Delsarte–Yudin and Cohn–Woo three-point bounds for 59 particles on the sphere S⁵ with the logarithmic repulsion −ln r

N = 59 classical particles lie on the unit sphere in ℝ⁶, and r is the chord between two. The energy E sums −ln r over all 1711 pairs, and E₀ is its minimum.

Bounds are rounded outwards (lower ones down, upper ones up). The percentages that pairs and triples leave or close come from the printed bounds, and shares of the slack are rounded so that they add up.

With t = x·y = 1 − r²/2, a pair has f(t) = −½ ln(2 − 2t). The zonal polynomials of S⁵ are P₁ = t, P₂ = (6t² − 1)/5, P₃ = (8t³ − 3t)/5, P₄ = (80t⁴ − 48t² + 3)/35, P₅ = (24t⁵ − 20t³ + 3t)/7, P₆ = (112t⁶ − 120t⁴ + 30t² − 1)/21, … By the addition theorem, each structure factor S_k = 1 + (2/59) Σ_pairs P_k(t) is a sum of squares. For h = Σ c_k P_k,
E = 1740.5 c₀ − 29.5 h(1) + Σ_pairs (f − h) + 29.5 Σ_(k≥1) c_k S_k,
so E₀ ≥ 1740.5 c₀ − 29.5 h(1) if h ≤ f and c₁, c₂, … ≥ 0.

Where should h touch f? The uniform moments are ⟨t^j⟩ = 0, 1/6, 0, 1/16, 0, 1/32, … If S₁ to S_m vanished, a particle's 58 partners would have Σ t^j = 59⟨t^j⟩ − 1 = −1, 53/6, −1, 43/16, −1, 27/32, … up to j = m. Rule m, the Gauss or Radau quadrature for these sums, puts w partners at each root t of a polynomial. As f's derivatives are nonnegative, its Hermite interpolant there is an h ≤ f. Each has c_k ≥ 0, and proves E₀ ≥ 29.5 Σ w f. The last column is the rule's own 1 + Σ w P_(m+1)(t), which no real configuration can make negative. All entries are calculated from the unrounded t and w.
m | polynomial | t (w) | f(t) | lower bound | S_(m+1)
1 | 58t + 1 | −0.017 (58) | −0.3551 | −607.7 | −11
2 | (t + 1)(342t − 47) | −1 (7.89), 0.137 (50.11) | −0.6931, −0.2727 | −564.4 | −11
3 | 312t² + 30t − 47 | −0.439 (26.71), 0.343 (31.29) | −0.5286, −0.1365 | −542.58 | −2.9
4 | (t + 1)(376t² − 34t − 47) | −1 (1.73), −0.311 (30.67), 0.402 (25.59) | −0.6931, −0.4821, −0.08979 | −539.43 | −1.9
5 | 256t³ + 120t² − 66t − 15 | −0.715 (7.15), −0.189 (28.86), 0.435 (21.99) | −0.6162, −0.4330, −0.06144 | −538.503 | 1.4
At m = 6, the rule has a root outside (−1, 1). Rule 5 has S₇ = 3.3, S₈ = 0.51, S₉ = −0.58, S₁₀ = 1.4, S₁₁ = 1.4. Imposing S_k ≥ 0 up to k = 20 gives −538.451.

For an explicit h of degree 5, round the nodes to −0.7, −0.7, −0.2, −0.2, 0.4, 0.4 (doubled where h is tangent). Calculated unrounded and shown to 7 decimals, f's divided differences are
order 0: −0.6118877, −0.6118877, −0.4377344, −0.4377344, −0.0911608, −0.0911608
order 1: 0.2941176, 0.3483067, 0.4166667, 0.5776227, 0.8333333
order 2: 0.1083781, 0.1367199, 0.26826, 0.4261845
order 3: 0.0566837, 0.1195818, 0.2632075
order 4: 0.0571801, 0.1305688
order 5: 0.066717
h = −0.6118877 + 0.2941176(t + 0.7) + 0.1083781(t + 0.7)² + 0.0566837(t + 0.7)²(t + 0.2) + 0.0571801(t + 0.7)²(t + 0.2)² + 0.066717(t + 0.7)²(t + 0.2)²(t − 0.4)
= −0.3467474 + 0.4984854t + 0.2491224t² + 0.1842932t³ + 0.1505839t⁴ + 0.066717t⁵
= −0.2958155 + 0.5801048 P₁ + 0.282894 P₂ + 0.1499317 P₃ + 0.0658804 P₄ + 0.0194591 P₅.
Here f − h = (t + 0.7)²(t + 0.2)²(t − 0.4)² f⁽⁶⁾(ξ)/720 ≥ 0, h(1) = 0.80245 and E₀ ≥ −538.54.

Could real particles follow rule 5? Call its shells A, B, C. The polynomials ℓ_a = Σ ℓ_ak P_k that are 1 on shell a and 0 on the others are 0.14 − 0.4068 P₁ + 1.378 P₂, 0.4391 − 0.8543 P₁ − 2.5413 P₂, 0.4209 + 1.2611 P₁ + 1.1633 P₂. Sums of their products would be uniform averages, so a pair in shell c, at t, would carry 59 Σ ℓ_ak ℓ_bk P_k(t)/n_k − ℓ_a(1)δ_bc − ℓ_b(1)δ_ac triangles with the other sides a and b, where n_k = 1, 6, 20 counts harmonics. The table uses the unrounded t and ℓ, and takes each triangle on one of its sides.
ab on c | Gram determinant | count
AA on A | −1.263 | 0.085
AB on A | −0.25 | −0.125
AC on A | 0.233 | 6.191
BB on A | 0.367 | 14.115
BC on A | 0.382 | 14.873
CC on A | −0.159 | 0.922
BB on B | 0.88 | 12.938
BC on B | 0.771 | 11.428
CC on B | 0.515 | 6.873
CC on C | 0.598 | 11.663
The count is negative for AB on A. The count is positive, although a negative determinant forbids the triangle, for AA on A and CC on A.

For three distinct particles x, y, z let u = x·y, v = x·z, p = y·z − uv and q = (1 − u²)(1 − v²). The zonal polynomials of the azimuths about x become Q₀ = 1, Q₁ = p, Q₂ = (5p² − q)/4, Q₃ = (7p³ − 3pq)/4, Q₄ = (21p⁴ − 14p²q + q²)/8, Q₅ = (33p⁵ − 30p³q + 5pq²)/8, … Averaged over triples, M_k[i, j] = 57⟨u^i v^j Q_k⟩ + ⟨u^(i+j) (1 − u²)^k⟩ is positive semidefinite, by the same addition theorem, and the Gram determinant requires q ≥ p². A semidefinite program adds this up to total degree D, and interval arithmetic verifies its bound.
D | moments | nearest shells t (w) with w > 0.06, uncertified | lower bound | seconds
10 | 66 | −0.75 (5.4), −0.37 (9.9), −0.13 (21.3), 0.44 (21.3) | no gain | 0.4
12 | 101 | −0.75 (5.3), −0.38 (8.8), −0.14 (21.9), 0.16 (0.7), 0.44 (21.1) | −538.443 | 1.0
14 | 146 | …, −0.54 (4.7), −0.29 (8.5), −0.13 (19.4), 0.36 (3.8), 0.45 (17.9) | −538.416 | 3.2
16 | 203 | …, −0.4 (7), −0.2 (14), −0.07 (9.9), 0.39 (8), 0.46 (13.5) | −538.386 | 44

The best of 1000 numerical descents has, numerically, 33 kinds of site, with t from −0.917 to 0.576. Its verified energy gives −538.386 ≤ E₀ ≤ −538.164. Random positions average −499.04, so the correlation energy (the amount that the upper bound saves) is 39.12. Pairs alone leave 0.73% of the correlation energy. Triples close 0% of that at D = 10, 2.8% at D = 12, 12.2% at D = 14 and 22.6% at D = 16, leaving 0.57%.

At D = 16 the gain over pairs (uncertified) falls to 88% without M₀, 32% without M₁, 30% without M₂, 40% without M₃, 79% without M₄ and 79% without M₅. It stays above 95% without q ≥ p². These tests don't cover the other constraints. S₁ to S₉ are 0, 0.00024, 0, 0.0024, 0.00033, 1.7, 2.6, 0.64, 0.13 in the relaxed optimum (where 0 means under 10⁻⁴) and 0, 9.6×10⁻⁵, 0.00059, 0.011, 0.080, 2.0, 2.0, 0.68, 0.49 in the trial. On the trial, the certificate's slack comes from penalized triangles (22%), M₃ (18%), M₄ (17%), M₂ (16%), M₅ (14%) and smaller terms (13%). No pair's slack can exceed the gap, so interval bounds on it show that a ground state has every r ≥ 0.19.